Exactly solvable pieces for the mixed-spin (1/2, 2) Heisenberg model on the pendant-spin prismatic pentagonal lattice, J = (1/4, −1/2, −1, 2/3, 1)

Spins 1/2 (A, B and C sites) and 2 (D sites) sit on the infinite prismatic pentagonal lattice with one extra site hanging from every site. Its 2D cell has six sites (A, B1, B2, C1, C2, D), and B2(−1,0) is B2 shifted by (−1,0) cells. Each cell's eight bonds form five symmetry classes:
class 1, J₁ = 1/4: B1–B2, B1–B2(−1,0) (making chains)
class 2, J₂ = −1/2: A–B1, A–B2(0,−1) (making three-site paths)
class 3, J₃ = −1: A–A(1,0) (making chains)
class 4, J₄ = 2/3: B1–C1, B2–C2 (to the pendant sites, making dimers)
class 5, J₅ = 1: A–D (to the pendant sites, making dimers)
H = Σ J Sᵢ·Sⱼ counts each bond once, with ħ = 1. Bound the ground-state energy per site, e.

Decimal bounds are rounded outwards (lower ones down, upper ones up). Gaps and percentages come from the printed numbers.

Let cₖ be the mean of ⟨S·S⟩ over class k. The classes have 1/3, 1/3, 1/6, 1/3 and 1/6 bonds per site, so e = (1/12)c₁ − (1/6)c₂ − (1/6)c₃ + (2/9)c₄ + (1/6)c₅. An operator inequality on a small piece, averaged over its symmetry copies, constrains c₁, c₂, c₃, c₄ and c₅ in any state. Minimizing e under such constraints gives a lower bound. A piece's sites are numbered as listed, and a sum of spins shares its letter with its quantum number.

Single bonds allow −3/4 ≤ c₁, c₂, c₃, c₄ ≤ 1/4 for spins 1/2 and 1/2 and −3/2 ≤ c₅ ≤ 1 for spins 1/2 and 2, so e ≥ −9/16, with the optimum c = (−3/4, 1/4, 1/4, −3/4, −3/2).

Stars.
(a) On the two-arm star {B1, B2, C1}, K = S₂+S₃ and T = S₁+K give S₁·K = (1/2)T(T+1) − (1/2)K(K+1) − 3/8, with minimum −1 at (K, T) = (1, 1/2) (next 0 at (0, 1/2), then 1/2 at (1, 3/2)). Its bonds 1–2 (class 1) and 1–3 (class 4) give c₁ + c₄ ≥ −1, which the last optimum's −3/2 violates.
By c₂ ≤ 1/4, c₃ ≤ 1/4, c₄ ≥ −3/4, c₅ ≥ −3/2 and (a), e = (1/6)(−c₂) + (1/6)(−c₃) + (5/36)c₄ + (1/6)c₅ + (1/12)(c₁ + c₄) ≥ −1/24 − 1/24 − 5/48 − 1/4 − 1/12 = −25/48, now at c = (−1/4, 1/4, 1/4, −3/4, −3/2).

Trial states give upper bounds.
Put B2, C1 and D down and A, B1 and C2 up, reversing with each step along the second axis. Then 2 of 2, 0 of 2, 0 of 1, 2 of 2 and 1 of 1 bonds are antiparallel, so c = (−1/4, 1/4, 1/4, −1/4, −1) and e ≤ −47/144 < −0.3263.
On each antiparallel bond of class 4 or 5, with i up and j down, now apply exp(−2iθ SˣᵢSʸⱼ), and write s = sin θ, u = cos θ. These gates commute, and a partner of spin S shortens a site's mean spin by u^(2S). Summing 2S over a site's partners gives m = 4 (A) and 1 (B1, B2, C1, C2, D). With g = uᵐ⁻¹, a gated bond's ⟨S·S⟩ is multiplied by gᵢgⱼ + s(gᵢ + gⱼ), and any other's by u^(2S) for each partner that its ends don't share:
  c₁ = −(1/4)u²
  c₂ = (1/4)u⁵
  c₃ = (1/4)u⁸
  c₄ = −1/4 − (1/2)s
  c₅ = −u³ − s − su³
At s = 0.39, c ≈ (−0.2120, 0.1655, 0.1292, −0.445, −1.4753) and e ≤ −0.4115.
Or isolate the bond {A, D} and the bonds {B1, C1} and {B2, C2}, repeated in every cell. Rotation-averaged ground states make all other bonds vanish. So e ≤ (−3/2 − 2 × 1/2)/6 = −5/12 < −0.4166.

Each row keeps the pieces above it, except in the last column. Gaps run from the exact fractions above to the −5/12 of the product of pieces, relative to its magnitude.
pieces added | inequalities kept for these pieces (the strongest for each left side) | e ≥ | gap | e ≥ from these and single bonds
single bonds | 10 | −0.5625 | 35% | −0.5625
stars | 21 | −0.5209 | 25% | −0.5209
Of the inequalities kept in all rows together, 20 aren't printed above, as no bound in the table needs them.

So −0.5209 ≤ e ≤ −0.4166. The product of pieces, with c = (0, 0, 0, −3/4, −3/2), leaves slack 1/4 in c₂ ≤ 1/4, 1/4 in c₃ ≤ 1/4, 0 in c₄ ≥ −3/4, 0 in c₅ ≥ −3/2 and 1/4 in (a). Multiplied by 1/6, 1/6, 5/36, 1/6 and 1/12, that is 40%, 40%, 0%, 0% and 20% of the gap of 5/48. With e ≤ −5/12, the inequalities above force c₂ ≥ −0.375; c₃ ≥ −0.375; c₄ ≤ −0.093; c₅ ≤ −0.875.